How many s, p, d, f and g electrons does the promethium atom have?

The promethium atom has 61 electrons and a fixed nucleus, with H = Σᵢ(−½∇ᵢ² − 61/rᵢ) + W (continuum, nonrelativistic, atomic units), where W sums 1/rᵢⱼ over 1830 pairs. Let n count the electrons with orbital angular momentum l. Bound ⟨n⟩ in an exact ground state, of energy E.

Bounds are rounded outwards (lower ones down, upper ones up). The gap and percentages come from the printed numbers.

The Hartree–Fock determinant [Xe] 4f⁵ 6s² ⁶H° gives E ≤ −9655. So for any number t, a lower bound L on H + tn gives, in the ground state, t⟨n⟩ ≥ L − E ≥ L + 9655. Smearing the 61 electrons to Gaussians of width s lowers their repulsion, and their difference from a screening charge (charges q shaped like exp(−r²/a²)) has a positive Coulomb energy. Dropping that square gives Onsager's inequality W ≥ Σᵢu(rᵢ) − D, with u(r) = maxₛ[Σq erf(r/√(a² + s²))/r − 1/(√(2π)s)] and D = ΣΣqq′/√(π(a² + a′²)). That leaves independent electrons, whose lowest levels we add up. At t = 0, (q, a) = (4.1, 0.037), (15.5, 0.14), (24.4, 0.44), (16.5, 1.2) gives D ≤ 3829.15 (the unrounded sum of self-energies near 181, 685, 540, 90.5 and cross terms near 495, 256, 63.6, 924, 239, 355). At a few radii, with one term for each Gaussian and the smeared electron's self-energy last, adding the terms as rounded:

r | best s | u(r) | screened charge 61 − ru
0.01 | 0.018 | 110 + 124 + 63 + 16 − 22 = 291 | 58.1
0.03 | 0.021 | 93 + 122 + 62 + 16 − 19 = 274 | 52.8
0.1 | 0.043 | 40.5 + 103.2 + 61.2 + 15.5 − 9.3 = 211.1 | 39.9
0.3 | 0.10 | 13.7 + 51.0 + 53.1 + 15.1 − 4.0 = 128.9 | 22.3
1 | 0.33 | 4.10 + 15.50 + 24.15 + 12.28 − 1.21 = 54.82 | 6.2
3 | 1.2 | 1.37 + 5.16 + 8.13 + 5.43 − 0.33 = 19.76 | 1.7
10 | 4.4 | 0.409 + 1.548 + 2.437 + 1.647 − 0.091 = 5.950 | 1.5

Lower bounds on the filled levels of −½∇² − 61/r + u are 1s² −1582.93, 2s² −251.44, 2p⁶ −239.67, 3s² −55.03, 3p⁶ −49.63, 3d¹⁰ −39.34, 4s² −10.61, 4p⁶ −8.50, 4d¹⁰ −4.71, 5s² −1.33, 5p⁶ −0.79, 6s² −0.26, 6p⁵ −0.18, so E ≥ −6036.14 − 3829.15 ≥ −9866. That gap, 211 or 2.2% of the upper bound's size, gets divided by t, so t can't be small, while a large t distorts the atom.

The term tn shifts every level of one l by t, so t > 0 bounds the count from below and t < 0 from above. Each time the screening is refitted and the levels are refilled. An l that the determinant leaves empty is only lowered. The table has the best t tried from a round series, and, if that gives information, a smaller and a larger one.

l | t | L | count
s | 100 | −9331 | ≥ 3.2
s | 200 | −8931 | ≥ 3.6
s | 500 | −8213 | ≥ 2.8
s | −15 | −10177 | ≤ 34.8
s | −30 | −10645 | ≤ 33.0
s | −70 | −12195 | ≤ 36.3
p | 20 | −9571 | ≥ 4.2
p | 50 | −9211 | ≥ 8.8
p | 100 | −8888 | ≥ 7.6
p | −20 | −10580 | ≤ 46.3
p | −50 | −11921 | ≤ 45.4
p | −100 | −14445 | ≤ 47.9
d | 20 | −9617 | ≥ 1.9
d | 50 | −9337 | ≥ 6.3
d | 100 | −9311 | ≥ 3.4
d | −30 | −11013 | ≤ 45.3
d | −70 | −12753 | ≤ 44.3
d | −150 | −16809 | ≤ 47.7
f | 7000 | −9860 | ≥ −0.1 (no information)
f | −20 | −10347 | ≤ 34.6
f | −50 | −11338 | ≤ 33.7
f | −100 | −13533 | ≤ 38.8
g | −10 | −9971 | ≤ 31.6
g | −20 | −10195 | ≤ 27.0
g | −50 | −11170 | ≤ 30.3

With the p levels raised by 50, (q, a) = (4, 0.037), (15.4, 0.14), (24.5, 0.44), (15.8, 1.2) gives D ≤ 3756.44 and, per electron, the lower bounds 1s² −1586.49, 2s² −253.57, 2p⁶ −192.01, 3s² −56.30, 3d¹⁰ −40.71, 4s² −11.45, 4d¹⁰ −5.53, 5s² −1.85, 3p⁶ −0.95, 4f¹⁴ −0.88, 6s² −0.48, 5d³ −0.47, so H + tn ≥ −5454.17 − 3756.44 ≥ −9211. Compared with t = 0, the filling has 14 more in 4f and 3 more in 5d, with 6 fewer in 4p, 6 fewer in 5p and 5 fewer in 6p. Hence the p count is ≥ (−9211 + 9655)/50 ≥ 8.8.

With the d levels raised by 50, (q, a) = (4.1, 0.037), (12, 0.13), (27.6, 0.44), (16.1, 1.6) gives D ≤ 3377.44 and, per electron, the lower bounds 1s² −1599.55, 2s² −266.55, 2p⁶ −255.21, 3s² −64.73, 3p⁶ −59.68, 4s² −15.67, 4p⁶ −13.53, 4f¹⁴ −4.64, 5s² −3.59, 5p⁶ −2.82, 6s² −0.74, 6p⁶ −0.54, 3d⁵ −0.43, so H + tn ≥ −5959.45 − 3377.44 ≥ −9337. Compared with t = 0, the filling has 14 more in 4f and 1 more in 6p, with 5 fewer in 3d and 10 fewer in 4d. Hence the d count is ≥ (−9337 + 9655)/50 ≥ 6.3.

With the g levels lowered by 20, (q, a) = (5, 0.042), (19.5, 0.17), (18.9, 0.67), (15.3, 2.3) gives D ≤ 3091.55 and, per electron, the lower bounds 1s² −1604.23, 2s² −270.43, 2p⁶ −258.85, 3s² −71.57, 3p⁶ −66.29, 3d¹⁰ −56.36, 4s² −22.69, 5g¹⁸ −21.42, 4p⁶ −20.50, 6g⁷ −20.29, so H + tn ≥ −7102.87 − 3091.55 ≥ −10195. Compared with t = 0, the filling has 18 more in 5g and 7 more in 6g, with 10 fewer in 4d, 2 fewer in 5s, 6 fewer in 5p, 2 fewer in 6s and 5 fewer in 6p. Hence the g count is ≤ (−10195 + 9655)/(−20) ≤ 27.0.

Taking the best rows, and that each count lies between 0 and 61:

l | determinant | certified
s | 2 + 2 + 2 + 2 + 2 + 2 | 3.6 to 33.0
p | 6 + 6 + 6 + 6 | 8.8 to 45.4
d | 10 + 10 | 6.3 to 44.3
f | 5 | 0.0 to 33.7
g | 0 | 0.0 to 27.0

The lower bounds account for 18.7 of the 61 electrons, or 31%. The table shows a positive mean count for s, p and d, and leaves that open for f and g.